Proving the ground-state spin of two tetrahedra that share a corner as a hopping varies

The seven sites have one orbital each, and the 12 bonds are 1–2–3–4, 5–6–7, 1–3, 1–4, 1–5, 1–6, 1–7, 2–4 and 5–7. The Hamiltonian is H = −Σ tᵢⱼhᵢⱼ + U Σ nᵢ↑nᵢ↓, where hᵢⱼ = Σσ (c†ᵢσ cⱼσ + h.c.) hops along a bond. The hopping tᵢⱼ is −0.5 on 2–3, 2–4, 3–4, 5–6, 5–7 and 6–7, and −1 on the other bonds, with U = 4.

Let H(λ) be this Hamiltonian with the hopping on 2–3, 2–4, 3–4, 5–6, 5–7 and 6–7 multiplied by λ. E(S) is the finite model's lowest energy with seven electrons and total spin S. Which spin is lowest at each point of 0.6 ≤ λ ≤ 2?

Lower bounds are rounded down (after a tiny safety margin that can shift even round values), intervals where the spin is proved are rounded inwards, and those that contain a crossing outwards. Percentages come from the printed intervals.

Values on a grid prove nothing in between, but each E is a minimum of functions linear in λ, and so is concave. It therefore lies above the chord through any two lower bounds, between their points, and below the straight line ⟨H(λ)⟩ of any one trial state, whose slope is that state's hopping energy on the scaled bonds per unit λ. The lower bounds below come from verified Cholesky factorizations (the numbers of multiplets are 784 for S = 1/2, 392 for S = 3/2 and 48 for S = 5/2; 1.4 s in all), and the lines from the lowest state at each point, rounded upwards.

λ | E(1/2) ≥ | line above E(1/2) | E(3/2) ≥ | line above E(3/2) | E(5/2) ≥ | line above E(5/2) | other spins ≥
0.6 | −2.3571 | −1.9754 − 0.6361λ | −2.5791 | −2.2976 − 0.469λ | −2.7101 | −2.6757 − 0.057λ | −0.0001
0.85 | −2.5429 | −1.8261 − 0.8431λ | −2.7207 | −2.1576 − 0.6623λ | −2.7273 | −2.6583 − 0.081λ | −0.0001
0.861 | −2.5522 | −1.819 − 0.8513λ | −2.7280 | −2.1505 − 0.6706λ | −2.7282 | −2.6574 − 0.082λ | −0.0001
1.1 | −2.7824 | −1.5838 − 1.0895λ | −2.9094 | −1.9799 − 0.8449λ | −2.7506 | −2.6347 − 0.1052λ | −0.0001
1.5 | −3.2834 | −1.1711 − 1.408λ | −3.2997 | −1.6537 − 1.0972λ | −2.8005 | −2.5835 − 0.1446λ | −0.0001
1.55 | −3.3547 | −1.1148 − 1.445λ | −3.3553 | −1.6118 − 1.1247λ | −2.8079 | −2.5759 − 0.1496λ | −0.0001
2 | −4.0757 | −0.5714 − 1.7521λ | −3.9109 | −1.2427 − 1.334λ | −2.8854 | −2.495 − 0.1951λ | −0.0001

The lines above E(3/2) from λ = 1.1 and 1.5 meet at λ ≈ 1.2929, at a height of −3.0723. The nearest rival chord, under E(1/2), is at −3.0240 there and clears both ends too, so S = 3/2 on that whole interval. Between λ = 1.1 and 0.861, the chord under E(5/2) minus the line −1.9799 − 0.8449λ above E(3/2) goes from 0.15869 to −0.0208411, which gives S = 3/2 from 1.1 down to 0.889. The points were chosen one at a time, each near the middle of a stretch that was still open, skipping any where the two lowest E(S) nearly tie numerically at both ends. Using every interval's chords and the lines from its two ends, they decide this much:

point added | proved | share of the range left open
0.6 and 2 | S = 5/2 on (0.6, 0.74); S = 1/2 on (1.8, 2) | 76%
1.5 | S = 5/2 on (0.6, 0.77); S = 3/2 on (0.96, 0.99) and (1.27, 1.53); S = 1/2 on (1.59, 2) | 38%
1.1 | S = 5/2 on (0.6, 0.81); S = 3/2 on (0.9, 1.53); S = 1/2 on (1.59, 2) | 11%
0.85 | S = 5/2 on (0.6, 0.859); S = 3/2 on (0.862, 1.533); S = 1/2 on (1.59, 2) | 4.3%
1.55 | S = 5/2 on (0.6, 0.8595); S = 3/2 on (0.8619, 1.5508); S = 1/2 on (1.5536, 2) | 0.37%
0.861 | S = 5/2 on (0.6, 0.861); S = 3/2 on (0.8616, 1.5508); S = 1/2 on (1.5536, 2) | 0.24%

The sextet and the quartet cross somewhere in 0.8610 ≤ λ ≤ 0.8616. At λ = 0.861 their lines' slopes are −0.082 and −0.6706, so raising λ favours the quartet. The quartet and the doublet cross somewhere in 1.5508 ≤ λ ≤ 1.5536. At λ = 1.55 their lines' slopes are −1.1247 and −1.445, so raising λ favours the doublet.